Local-energy lower bounds in the S sector of charges −3, −1, +4 with masses 1, 1, 1

Particles 1, 2 and 3 have charges −3, −1, +4 and masses 1, 1, 1, and move in continuous space. With ħ = 1,
H = p₁²/2 + p₂²/2 + p₃²/2 − 12/r₁ − 4/r₂ + 3/r₁₂,
where r₁ and r₂ are measured from particle 3 and p₃ = −p₁ − p₂.
The S sector has L = 0 and even parity. Its continuum starts at E∞ = −36, the 1s energy of the pair (1, 3), whose reduced mass is 0.5. Bound the bottom E₁ of its spectrum from below without knowing any higher level, with gaps relative to the binding energy B = E∞ − E₁.

Bounds and the final range are rounded outwards (lower ends down, upper ends up). Gaps come from the printed numbers.

Barta's inequality. Take φ = exp(−S), which needn't be normalizable. Writing ψ = φf gives ⟨H⟩ = ∫ |φ|² Σᵢ|∇ᵢf|²/(2mᵢ) + ⟨Hφ/φ⟩, so E₁ is at least the infimum of the local energy Hφ/φ = V + Σᵢ(ΔᵢS − |∇ᵢS|²)/(2mᵢ). The poles of the potential V cancel if S's slope in each distance is exactly that pair's reduced mass times its attraction, here 0.5 × 12, 0.5 × 4 and −0.5 × 3. That gives S₀ = 6r₁ + 2r₂ − 1.5r₁₂ and, with θᵢ the angle at particle i,
Hφ/φ = −42.25 + 9 cos θ₁ + 3 cos θ₂ − 12 cos θ₃.
This is least on a straight line, since a stationary triangle would need all three cosines' coefficients to share a strict sign. With particle 1, 2 or 3 in the middle it is −60.25, −48.25 or −18.25, so E₁ ≥ −60.25. Dropping the repulsion and p₃² gives −80, which is worse. From above, 140 Hylleraas terms give E₁ ≤ −36.3545, which sets the scale B ≈ 0.3545.

Cubic corrections. Take S = S₀ + P/(ℓ² + r₁² + r₂²) with ℓ = 0.4, where the cubic P leaves those slopes unchanged wherever two particles meet. Hφ/φ is concave in P, so the best P solves a convex problem. Its terms were dropped one at a time, always the one least missed on a sample of triangles. The table admits them in the reverse order, and gives the best bound so far:
term added | E₁ ≥ | gap/B
r₁₂² | −60.25 | 67
r₂(r₁² − r₁₂²) | −52.7 | 46
r₁³ | −47.2 | 31
[r₁r₂(r₁ + r₂ − r₁₂) + r₁₂(r₁² + r₂²)/2] | −46.08 | 27
r₁₂³ | −45.36 | 25
r₁(r₂² − r₁₂²) | −43.96 | 21
r₂³ | −42.47 | 17
r₁² | −41.31 | 14
r₂² | −40.89 | 13
r₁₂(r₁² − r₂²) | −40.69 | 12
With all the terms, ℓ = 0.2 gives −41.13, ℓ = 1 gives −43.41 and ℓ = 3 gives −51.3.

Certificates. Clearing denominators turns Hφ/φ − E into a polynomial of degree 11, and its Bernstein coefficients are checked to be nonnegative on boxes of size and shape that cover all triangles, however large. With P's coefficients rounded, which can cost a little,
P = 0.55r₁₂² − r₂(r₁² − r₁₂²) proves E₁ ≥ −52.8;
P = 0.49r₁₂² − 1.3r₁³ − 0.65r₂(r₁² − r₁₂²) + 0.33[r₁r₂(r₁ + r₂ − r₁₂) + r₁₂(r₁² + r₂²)/2] proves E₁ ≥ −46.19;
P = 0.457r₁² + 0.23r₂² + 0.362r₁₂² − 2.21r₁³ − 0.803r₂³ − 0.827r₁₂³ − 1.4r₁(r₂² − r₁₂²) − 1.79r₂(r₁² − r₁₂²) + 1.97[r₁r₂(r₁ + r₂ − r₁₂) + r₁₂(r₁² + r₂²)/2] proves E₁ ≥ −40.96. On a few triangles, the local energy of S₀ compares as follows with that for the last P, whose three parts use the unrounded slopes:
r₁, r₂, r₁₂ | Hφ/φ for S₀ | S's three slopes | V | terms linear in S | quadratic term | Hφ/φ
0.1, 0.2, 0.1 | −60.3 | 6.16, 2.13, −0.752 | −110.0 | 132.8 | −59.2 | −36.4
0.1, 0.2, 0.2 | −40.4 | 6.17, 2.28, −0.288 | −125.000 | 143.946 | −45.892 | −26.946
0.1, 0.5, 0.4 | −60.3 | 5.99, 1.51, 0.591 | −120.50 | 127.49 | −44.84 | −37.85
0.1, 0.5, 0.6 | −18.3 | 6.07, 1.68, 0.740 | −123.00 | 127.49 | −35.75 | −31.26
0.2, 0.1, 0.1 | −48.3 | 5.72, 2.18, −0.789 | −70.0 | 85.6 | −47.8 | −32.2
0.2, 0.3, 0.4 | −30.4 | 5.75, 2.17, 0.418 | −65.8 | 67.3 | −37.2 | −35.7
0.3, 0.4, 0.5 | −34.5 | 5.17, 1.90, 0.665 | −44.0 | 39.4 | −33.8 | −38.4
0.5, 0.2, 0.4 | −42.7 | 4.14, 2.31, 0.339 | −36.5 | 40.5 | −29.9 | −25.9

What holds the cubic bound down at ℓ = 0.4. The dual optimum (uncertified) is a distribution over the triangles where Hφ/φ is least. Each row merges nearby triangles and shows the heaviest:
weight | r₁, r₂, r₁₂
53% | 0.232, 0.621, 0.737
18% | 0.163, 0.187, 0.024 (flat)
13% | infinitely large, as ≈ 0 : 1.00 : 1.00 (flat)
11% | infinitely large, as 1.00 : 1.00 : ≈ 0 (flat)
3% | ≈ 0, 0.457, 0.457 (flat)
2% | 0.325, ≈ 0, 0.325 (flat)
< 1% | all others

Higher degrees. Take S = S₀ + P/(ℓ² + r₁² + r₂²)ⁿ, with P of degree 2n + 1 and ℓ from a coarse scan:
n | coefficients | ℓ | E₁ ≥ | gap/B | seconds
1 | 10 | 0.4 | −40.69 | 12 | 2
2 | 40 | 0.3 | −36.596 | 0.68 | 10
3 | 98 | 0.2 | −36.3914 | 0.10 | 70
So −36.3914 ≤ E₁ ≤ −36.3545. The binding energy lies between 0.3545 and 0.3914.